Casimir bounds for Ni₆Cu as a vertex-sharing double cubane

Sites 1, 2, 3, 5, 6, 7 are Ni²⁺ (s = 1); site 4 is Cu²⁺ (s = 1/2). H = Σ J Sᵢ·Sⱼ over 12 bonds (model values, cm⁻¹):
J = 60 on 1–4, 2–4, 3–4, 4–5, 4–6, 4–7
J = 8 on 1–2, 1–3, 2–3, 5–6, 5–7, 6–7
Bound E₀, the lowest of its 1458 energies, by splitting H into solvable pieces.

Bounds are rounded outwards (lower ones down, upper ones up). Gaps come from the printed bounds.

If H is a sum of pieces, E₀ is at least the sum of their lowest eigenvalues. S(A) sums the spins on the sites A, so S(A)² = Σ s(s+1) + 2Σ Sᵢ·Sⱼ. Two such spins of sizes a and b, coupled to c (written a ⊗ b → c), have S(A)·S(B) = [c(c+1) − a(a+1) − b(b+1)]/2. Images are under the 72 symmetries generated by (2 3), (6 7), (5 6), (1 2) and (1 5)(2 6)(3 7).

Minimizing each bond, E₀ ≥ −6×8×1×(1 + 1) − 6×60×(1/2)×(1 + 1) = −456. That would need S₄·S(1,2,3,5,6,7) = −6×1 = −6, below its minimum −3.5.

A star is a site with some of its neighbours. A linear program shares the couplings among stars:
  56 S₄·S(1,2,3,5,6,7) ≥ −56×(1/2)×(6 + 1) = −196
  4 S₁·S(2,3,4) ≥ −4×1×(5/2 + 1) = −14; likewise S₂·S(1,3,4), S₃·S(1,2,4), S₅·S(4,6,7), S₆·S(4,5,7) and S₇·S(4,5,6)
Pairs in several pieces get their full J: 2×4 = 8 on 1–2; 56 + 4 = 60 on 1–4 (and pairs equivalent by symmetry). So E₀ ≥ −196 − 6×14 = −280. No weights do better: ⟨Sᵢ·Sⱼ⟩ = −35/24 on 1–2, 1–3, 2–3, 5–6, 5–7, 6–7; −7/12 on 1–4, 2–4, 3–4, 4–5, 4–6, 4–7 obeys all such inequalities at this energy. But it makes S(1,2,3,4)² = 6.75 + 2×(−3×35/24 − 3×7/12) = −5.5, below its minimum 0.75.

Adding triangles and tetrahedra:
  52 S₄·S(1,2,3,5,6,7) ≥ −52×(1/2)×(6 + 1) = −182
  4 S(1,2,3,4)² ≥ 4×(1/2)×(3/2) = 3; likewise S(4,5,6,7)²
Pairs in several pieces get their full J: 52 + 8 = 60 on 1–4 (and pairs equivalent by symmetry). Subtract the squares' s(s+1) terms, 8×0.75 + 24×2 = 54. So E₀ ≥ −182 + 2×3 − 54 = −230. Bicliques such as S(1,2)·S(3,4) gain nothing.

S(A)², S(B)² and S(A)·S(B) commute, so mixed pieces are solvable too, bonded or not:
  60 S₄·S(1,2,3,5,6,7) + 2.5 S(1,2,3,5,6,7)² is least at 1/2 ⊗ 6 → 11/2: 60×(−3.5) + 2.5×42 = −105
  −5 S(1,2,3)·S(5,6,7) + 1.5 S(1,2,3)² + 1.5 S(5,6,7)² is least at 3 ⊗ 3 → 6: −5×9 + 1.5×12 + 1.5×12 = −9
Pairs in several pieces get their full J: 5 + 3 = 8 on 1–2; 5 − 5 = 0 on 1–5. Subtract the squares' s(s+1) terms, 24×2 = 48. So E₀ ≥ −105 − 9 − 48 = −162.

Any state's mean energy bounds E₀ from above. A collinear state with 4 down frustrates 1–2, 1–3, 2–3, 5–6, 5–7, 6–7 and gives −6×30 + 6×8 = −132. In a coupled state Sᵢ acts as gᵢS(A) (projection theorem), with g = 1 at first. Joining A to B adds the energy K times the product S(A)·S(B), where K = Σ J gᵢgⱼ over the bonds between them:
  Align S(1,2,3,5,6,7) to 6: g = 1/6, inner bonds 6×8×1 = 48.
  S(1,2,3,5,6,7) with S₄, 6 ⊗ 1/2 → 11/2: product (35.75 − 42 − 0.75)/2 = −3.5, K = 6×60×(1/6) = 60, energy −210.
So E₀ ≤ 48 − 210 = −162, with S = 11/2.

method | certified E₀ | relative gap to −162.00
12 bonds | ≥ −456.00 | 181%
+ 81 stars | ≥ −280.00 | 73%
+ 10 triangles and tetrahedra | ≥ −230.00 | 42%
+ 6 bicliques | ≥ −230.00 | 42%
2 pieces as above | ≥ −162.00 | 0
SDP, ⟨O†O⟩ ≥ 0 for O linear in the spins (3 moments, <0.1 s) | ≥ −344.91 | 113%
SDP, O quadratic (16 moments, <0.1 s) | ≥ −162.0001 | <0.001%
collinear | ≤ −132.00 | 19%
coupled | ≤ −162.00 | 0

The bounds meet: E₀ = −162 cm⁻¹ exactly, and the coupled state minimizes every piece of the last split at once.